Bounds on ground-state correlations in the Hubbard model on the tetragonal lattice of chains at n = 1

Spin-½ electrons move on an infinite three-dimensional lattice. The bond vectors, in the lattice basis, are of two types:
  α (chains): (1,0,0), with t = 1
  β (between chains): (0,1,0), (0,0,1), with t = 0.7
Each site has six bonds.

  H = −Σ_bonds t T_ij + Σ_sites (U/2) q_i²,

with T_ij = Σ_σ (c†_iσ c_jσ + h.c.) and q_i = n_i − 1. Here U = 4. There is n = 1 electron per site, and e is the ground-state energy per site. What can be proved about ⟨q(000)²⟩ and ⟨T(000,100)⟩ and about other local means, in any ground state averaged over the translations and point symmetries of H? Sites are named by position, so 100 is the site at (1,0,0).

Bounds and proved ranges are rounded outwards (lower ends down, upper ends up). Percentages and ratios come from the printed numbers.

Averaging also over spin rotations and the particle–hole symmetry changes none of the means bounded here. The state's expectation values (moments) have the given density, and obey four more kinds of constraint. Minimizing and maximizing a mean over all symmetric moments that do so is a semidefinite program, whose dual certifies the range.

Positivity: ⟨O†O⟩ ≥ 0 for every O on one bond, and for all linear combinations of the following. Operators are taken from windows: those of radius 0 and 1, counted in bonds, around the sites 000 001 010 011 100 101 110 111 hold 8 and 32 sites. The largest supplies c_i; b_i. That of radius 0 supplies S_i; {n_i, n_i²}; c_i c_i; c†_i c_j; c_i c_j; q_i c_j; S_i c_j; c†_i c_j c_j; S_i S_j; S_i c_l. Here a pair i, j is a bond; l is two bonds from i; b_iσ = (2n_i,−σ − 1)c_iσ; S is the spin. Adjoints and all spin components are included. Positivity is also imposed for all O on the sites 000 001 100 101. These involve 494 moments and give e ≥ −1.087.

Energy: a ground state lies below every trial state. Uncorrelated sites, filled at random so as to minimize just the on-site terms, have energy 0. A Hartree–Fock state in a doubled cell (local spins up to 0.34, hardly any net spin) gives e ≤ −0.785. Separate rods holding 2/3 of the bonds, in matrix-product states of bond dimension 50, give e ≤ −0.631. So the moments' energy is held below −0.785.

Stationarity: ⟨[H, O]⟩ = 0 for every number-conserving O. A search among O of low degree gave three independent equations with no new moments. Examples follow. We write P_ij = c†_i↑ c†_i↓ c_j↓ c_j↑ + h.c., X_ij = Σ_σ (c†_iσ c_jσ + h.c.)(n_i,−σ − ½), Y_ij = Σ_σ (c†_iσ c_jσ + h.c.)(n_i,−σ − n_j,−σ)², S_ij = ½ c†_i σ c_j + h.c. (σ being the Pauli matrices) and R_kij = c†_k↑ c†_k↓ (c_i↓ c_j↑ + c_j↓ c_i↑) + h.c.
O = Σ_σ (n_i,−σ − ½) c†_iσ c_jσ − h.c., with i = 200, j = 100, gives after merging equivalent terms
  −1 + 2⟨q(100)²⟩ − ⟨q(100) q(200)⟩ + 4⟨S(100)·S(200)⟩ + 2⟨P(100,200)⟩ + 2⟨Y(100,200)⟩ + 2.8⟨X(100,201)⟩ + ⟨X(000,200)⟩ − 1.4⟨q(200) T(100,201)⟩ + 5.6⟨S(200)·S(100,201)⟩ + 2.8⟨R(200,100,201)⟩ − 0.5⟨q(200) T(100,300)⟩ + 2⟨S(200)·S(100,300)⟩ + ⟨R(200,100,300)⟩ = 0.
Without stationarity, the moments found at the lowest and highest ⟨q(000)²⟩ make it −1.84 and 1.47.
O = Σ_σ (n_i,−σ − ½) c†_iσ c_jσ − h.c., with i = 020, j = 010, gives after merging equivalent terms
  −0.7 + 1.4⟨q(010)²⟩ − 0.7⟨q(010) q(020)⟩ + 2.8⟨S(010)·S(020)⟩ + 1.4⟨P(010,020)⟩ + 2⟨Y(010,020)⟩ + 1.4⟨X(010,021)⟩ + 2⟨X(010,120)⟩ + 0.7⟨X(000,020)⟩ − 0.7⟨q(020) T(010,021)⟩ + 2.8⟨S(020)·S(010,021)⟩ + 1.4⟨R(020,010,021)⟩ − ⟨q(020) T(010,120)⟩ + 4⟨S(020)·S(010,120)⟩ + 2⟨R(020,010,120)⟩ − 0.35⟨q(020) T(010,030)⟩ + 1.4⟨S(020)·S(010,030)⟩ + 0.7⟨R(020,010,030)⟩ = 0.
Without stationarity, the moments found at the lowest and highest ⟨q(000)²⟩ make it −1.04 and 1.03.

Stability: the state is a ground state of H − μN for some chemical potential μ, so ⟨O†[H − μN, O]⟩ ≥ 0. This is imposed for linear combinations of one-site operators from the window of radius 0. Particle–hole symmetry allows μ = 0, so they may add or remove particles. For Hermitian O it is the sum rule ⟨[O, [H, O]]⟩ ≥ 0:
  O = q(000) gives 2.8⟨T(000,001)⟩ + 2⟨T(000,100)⟩ ≥ 0.

The table has the proved ranges as constraints are added, and then as some are weakened again.
constraints | ⟨q(000)²⟩ | ⟨T(000,100)⟩ | seconds
single bonds and energy | 0.006 to 0.919 | −1.189 to 2.000 | <0.1
positivity and energy | 0.069 to 0.521 | 0.173 to 1.313 | 5
+ stationarity | 0.112 to 0.505 | 0.175 to 1.260 | 5
+ stability | 0.112 to 0.504 | 0.175 to 1.260 | 5
no energy ceiling | 0.007 to 0.558 | −0.335 to 1.312 | 4
no energy ceiling and no stability | 0.000 to 1.000 | −1.320 to 1.320 | 4
For ⟨q(000)²⟩, stationarity narrows the range by 13%. With no ceiling it is 1.4 times as wide, and there stability cuts 45% of the range. For ⟨T(000,100)⟩, stationarity narrows the range by 4.8%. With no ceiling it is 1.5 times as wide, and there stability cuts 38% of the range.

With all constraints, the proved ranges are these, beside uncertified values.
mean | bonds apart | proved range | best trial state
⟨q(000)²⟩ | 0 | 0.112 to 0.504 | 0.264
⟨T(000,100)⟩ | 1 | 0.175 to 1.260 | 0.689
⟨T(000,001)⟩ | 1 | 0.060 to 0.838 | 0.447
⟨S(000)·S(100)⟩ | 1 | −0.532 to 0.139 | −0.162
⟨S(000)·S(001)⟩ | 1 | −0.374 to 0.149 | −0.137
⟨S(000)·S(011)⟩ | 2 | −0.530 to 0.205 | 0.118
⟨S(000)·S(101)⟩ | 2 | −0.341 to 0.195 | 0.118
⟨q(000) q(001)⟩ | 1 | −0.239 to 0.181 | −0.025
⟨q(000) q(100)⟩ | 1 | −0.269 to 0.159 | −0.059
⟨q(000) q(101)⟩ | 2 | −0.314 to 0.294 | −0.002
⟨q(000) q(011)⟩ | 2 | −0.367 to 0.363 | −0.0004
⟨P(000,100)⟩ | 1 | −0.128 to 0.237 | 0.059
⟨P(000,001)⟩ | 1 | −0.134 to 0.189 | 0.025

The sign of the spin correlation is left open for ⟨S(000)·S(100)⟩, ⟨S(000)·S(001)⟩, ⟨S(000)·S(011)⟩ and ⟨S(000)·S(101)⟩. The energy itself is known to 38% of the 0.785 gained over the uncorrelated sites: −1.087 ≤ e ≤ −0.785.